The 2sσ level of FH⁹⁺ at R = 0.3 bohr

An electron in ℝ³ has H = −½Δ − 9/r_A − 1/r_B in atomic units, with A and B fixed 0.3 apart. In ξ = (r_A+r_B)/0.3 and η = (r_B−r_A)/0.3, 2sσ has axial angular momentum m = 0, one node in ξ and no node in η. We enclose the 2sσ eigenvalue E.

Bounds are rounded outwards (lower ones down, upper ones up). Gaps and percentages come from the printed numbers, unless stated otherwise.

At R = 0 the level is the 2s state of charge 10, at −25/2. At large R, 2sσ becomes A's n = 2 parabolic state with n₁ = 1, n₂ = 0, at −81/8.

With E = −(200/9)p², 2r_Ar_B(H−E) splits into
X = −∂(ξ²−1)∂ + p²(ξ²−1) − 3ξ on ξ > 1 and Y = −∂(1−η²)∂ + p²(1−η²) − 2.4η on |η| < 1.
Let α be X's second eigenvalue, and β Y's lowest. Both grow with p, and they cancel at the p of 2sσ. So any p and λ with α ≥ λ ≥ −β prove E ≥ −(200/9)p², and the reverse inequalities prove the reverse.

For a lower bound take p = 0.725 and λ = 0.5, and put ν = 3/2p = 60/29 and x = 1.45(ξ−1). Expand in Laguerre functions, f = e^(−x/2) Σ cₖLₖ(x). X is the diagonal 2.9(k+1/2) − ν(ν−1) − 3, plus D†D with D = x d/dx + x/2 − 31/29. D†D is a sum of squares that link neighbouring k. Dropping the squares that reach k ≥ 3 can only lower X − 0.5. It leaves a diagonal tail ≥ 4.43 and this form, exact in the proof and rounded here:
−4.262c₀² − 1.362c₁² + 1.538c₂² + (1.069c₀ + c₁)² + (0.06897c₁ + 2c₂)².
Gaussian elimination, here and below on the exact form, gives the pivots −3.12 (c₀), 0.00947 (c₁), 3.53 (c₂). Each negative one counts an eigenvalue under λ, and with one negative pivot, α ≥ 0.5.

On series Σ (2l+1)uₗPₗ(η) of Legendre polynomials, Y + 0.5 has the form Σ [(2l+1)(l²+l−1.9)uₗ² + 2.4(l+1)(uₗ−uₗ₊₁)² + 0.525625(l+1)(l+2)(uₗ−uₗ₊₂)²/(2l+3)]. Dropping the squares that reach l ≥ 4 leaves a tail ≥ 18.1 and this symmetric 4×4 band matrix:
l | diagonal | to l+1 | to l+2 | pivot
0 | 0.8504 | −2.4 | −0.3504 | 0.850
1 | 8.131 | −4.8 | −0.6308 | 1.36
2 | 32.85 | −7.2 | – | 8.02
3 | 78.53 | – | – | 66.0
With no negative pivot, β ≥ −0.5 and E ≥ −(200/9)(0.725)² ≥ −11.69.

For an upper bound keep every square, but set the coefficients with k ≥ 3 or l ≥ 4 to zero, which can only raise α and β. At p = 0.72, λ = 0.45 and ν = 25/12, X − 0.45 gives
−4.267c₀² − 1.387c₁² + 1.493c₂² + (1.083c₀ + c₁)² + (0.08333c₁ + 2c₂)² + (−0.9167c₂)²,
with pivots −3.09 (c₀), −0.000600 (c₁), 52.6 (c₂), so α < 0.45. Y + 0.45 gives Σ [(2l+1)(l²+l−1.95)uₗ² + 2.4(l+1)(uₗ−uₗ₊₁)² + 0.5184(l+1)(l+2)(uₗ−uₗ₊₂)²/(2l+3)], which is about −1.5 at (u₀, u₁, u₂, u₃) = (12, 4, 1, 0). So β < −0.45 and E < −11.52.

Keeping N Laguerre and L Legendre terms, and tuning p, gives these bounds on E. The spreads are the distances between the two bounds on α, and on β, at the true p.
N | L | α spread | β spread | lower | upper | gap/(−E) | time
0 | 0 | – | – | −23.0 | none | – | 6 ms
3 | 2 | 0.0005 | 0.8 | −13.7 | −11.3 | 21% | 7 ms
3 | 4 | 0.0005 | 0.003 | −11.6064 | −11.5978 | 0.074% | 6 ms
4 | 6 | 7×10⁻⁵ | 5×10⁻⁷ | −11.59883 | −11.59863 | 0.0017% | 8 ms
5 | 6 | 1×10⁻⁵ | 5×10⁻⁷ | −11.598754 | −11.598716 | 0.00033% | 7 ms
6 | 6 | 3×10⁻⁶ | 5×10⁻⁷ | −11.5987408 | −11.5987314 | 8.1×10⁻⁵% | 6 ms
8 | 8 | 2×10⁻⁷ | 1×10⁻¹¹ | −11.59873585 | −11.59873525 | 5.2×10⁻⁶% | 6 ms
The first row, with no squares, solves 6p + 1.5/p − 2.25/p² = 5.4. With long cuts but one whole group of squares omitted, the bound is −16.1 without 2.4(1−η) (39% too low), −15.0 without D†D (29% too low) and −12.38 without p²(1−η²) (6.7% too low).

Uncertified, the eigenfunctions of X and Y for 2sσ have ⟨ξ⟩ = 2.565, ⟨ξ²⟩ = 9.355, ⟨η⟩ = 0.555 and ⟨η²⟩ = 0.465. So ⟨1/r_A⟩ = (20/3)(2.565 + 0.555)/(9.355 − 0.465) = 2.34, ⟨1/r_B⟩ = (20/3)(2.565 − 0.555)/(9.355 − 0.465) = 1.51. Their unrounded values give ⟨−½Δ⟩ = 11.0 and, by the virial theorem, dE/dR = 2.1.

Changing B's charge at R = 0.3, cuts that reach a gap of 0.01% before rounding give:
Z_B | p | N | L | E
0 | 0.68 | 2 | 5 | [−10.126, −10.124]
0.25 | 0.69 | 2 | 5 | [−10.488, −10.486]
0.5 | 0.70 | 3 | 5 | [−10.854, −10.853]
0.75 | 0.71 | 3 | 5 | [−11.225, −11.223]
1 | 0.72 | 4 | 5 | [−11.599, −11.598]
1.25 | 0.73 | 4 | 5 | [−11.978, −11.977]
1.5 | 0.75 | 4 | 5 | [−12.362, −12.360]